The ground-state spin of Mn₉ as a triangle of triangles

All 9 sites are Mn³⁺ (s = 2). H = Σ J Sᵢ·Sⱼ over 12 bonds (model values, cm⁻¹):
J = 20 on 1–9, 3–4, 6–7
J = 12 on 1–3, 4–6, 7–9
J = −8 on 1–2, 2–3, 4–5, 5–6, 7–8, 8–9
Without diagonalizing, which total spin from 0 to 18 has the least energy E(S)? M is the total Sᶻ.

Bounds are rounded outwards (lower ones down, upper ones up). Differences and the percentage come from the printed bounds.

Lieb–Mattis fails on the loop 1–2–3–1, with its 1 antiferromagnetic bond. A best collinear state turns 3, 6, 9 down and frustrates 2–3, 5–6, 8–9, for an energy −576 + 2×96 = −384 and |M| = 6. Others tie with it at |M| = 2.

S(A) sums the spins on the sites A, and a ⊗ b → c gives the sizes of two spins and of their sum. In a coupled state Sᵢ acts as gᵢS(A) (projection theorem), with g = 1 at first. Joining A to B adds the energy K times the product S(A)·S(B), where K = Σ J gᵢgⱼ over the bonds between them:
  Align S(2,5,8) to 6: g = 1/3.
  Align S(3,9) to 4: g = 1/2.
  Align S(4,7) to 4: g = 1/2.
  S(4,7) with S₆, 4 ⊗ 2 → 2: product (6 − 20 − 6)/2 = −10, K = 12×(1/2) + 20×(1/2) = 16, energy −160; g scales by (20 − 10)/6 = 5/3 and −2/3.
  S₁ with S(4,6,7), 2 ⊗ 2 → 4: product (20 − 6 − 6)/2 = 4, K = 0, energy 0; g scales by 1/2 and 1/2.
  S(1,4,6,7) with S(3,9), 4 ⊗ 4 → 1: product (2 − 20 − 20)/2 = −19, K = 12×(1/2)×(1/2) + 20×(1/2)×(1/2) + 20×(5/12)×(1/2) + 12×(5/12)×(1/2) = 44/3, energy −836/3; g scales by 1/2 and 1/2.
  S(1,3,4,6,7,9) with S(2,5,8), 1 ⊗ 6 → 7: product (56 − 2 − 42)/2 = 6, K = −3×8×(1/4)×(1/3) − 2×8×(5/24)×(1/3) − 8×(−1/6)×(1/3) = −8/3, energy −16.
So min E ≤ −160 − 836/3 − 16 = −1364/3, with S = 7. A matrix-product state certifies E(0) ≤ −498.61. Any sector with a lower bound above that is out.

Split H − 64M into solvable pieces, whose minima add up to a lower bound. M′ is a piece's own M:
  −8 S₁·S₂ is least at 2 ⊗ 2 → 4: 8×(−4) = −32; likewise S₂·S₃, S₄·S₅, S₅·S₆, S₇·S₈ and S₈·S₉
  12 S₁·S₃ − 24M′ is least at 2 ⊗ 2 → 1: 12×(−5) − 24×1 = −84; likewise S₄·S₆ and S₇·S₉
  20 S₁·S₉ − 40M′ is least at 2 ⊗ 2 → 1: 20×(−5) − 40×1 = −140; likewise S₃·S₄ and S₆·S₇
The pieces' fields total 40 + 24 = 64 on 1, 3, 4, 6, 7, 9; 0 on 2, 5, 8. The field missing on single spins costs at most 3×64×2 = 384. The sum is −6×32 − 3×84 − 3×140 − 384 = −1248, so at M = S, E(S) ≥ −1248 + 64S. That reaches −498.61 at S ≈ 11.71, and excludes S ≥ 12.

A moment bound minimizes ⟨H⟩ requiring only ⟨O†O⟩ ≥ 0 for spin polynomials O of a given degree (at degree 3, scalars and vectors on connected sites), and that S² acts as S(S+1) in the moments used. Optimality adds two facts about a sector's lowest state: ⟨[H, Sᵢ·Sⱼ×Sₖ]⟩ = 0, and ⟨[O, [H, O]]⟩ ≥ 0 for O = Σ c Sᵢ·Sⱼ. Certified bounds on E(S) (costs are for S = 0), with a dash where one wasn't run:
S | multiplets | degree 1 (8 moments, <0.1 s) ≥ | degree 2 (132, <0.1 s) ≥ | + optimality (132, 0.1 s) ≥ | + degree 3 (446, 0.4 s) ≥ | trial ≤
0 | 4600 | −624.01 | −511.07 | −509.39 | −502.84 | −498.61
1 | 13,140 | −623.34 | −510.78 | −509.14 | −502.41 | −498.05
2 | 19,845 | −622.01 | −509.71 | −508.03 | −501.33 | −496.92
3 | 23,940 | −620.01 | −507.94 | −506.11 | −499.56 | −494.47
4 | 25,200 | −617.34 | −505.32 | −503.33 | −497.04 | –
5 | 23,925 | −614.01 | −501.55 | −499.52 | −493.69 | –
6 | 20,796 | −610.01 | −496.48 | – | – | –
7 | 16,668 | −605.34 | −489.76 | – | – | −454.66
8 | 12,356 | −600.01 | −479.34 | – | – | –
9 | 8470 | −594.01 | −460.21 | – | – | –
10 | 5355 | −584.96 | −430.71 | – | – | –
11 | 3108 | −565.70 | −390.59 | – | – | –
The spins not listed are already excluded.

Degree 1 removes none; degree 2 removes S = 6 to 11; optimality removes none; degree 3 removes S = 4 and 5. E(0) is enclosed to 4.23 cm⁻¹ (0.85% of 498.61). The bounds don't decide among S = 0 to 3. The trial energy for S = 1 is 0.56 cm⁻¹ above that for 0, and E(1) is enclosed to 4.36.

Uncertified, symmetrized ⟨Sᵢ·Sⱼ⟩ at S = 0 in the last relaxation (trial state in brackets), for one bond of each symmetry class: 1.31 (1.18) on 1–2, −3.45 (−3.51) on 1–3, −5.26 (−5.26) on 1–9.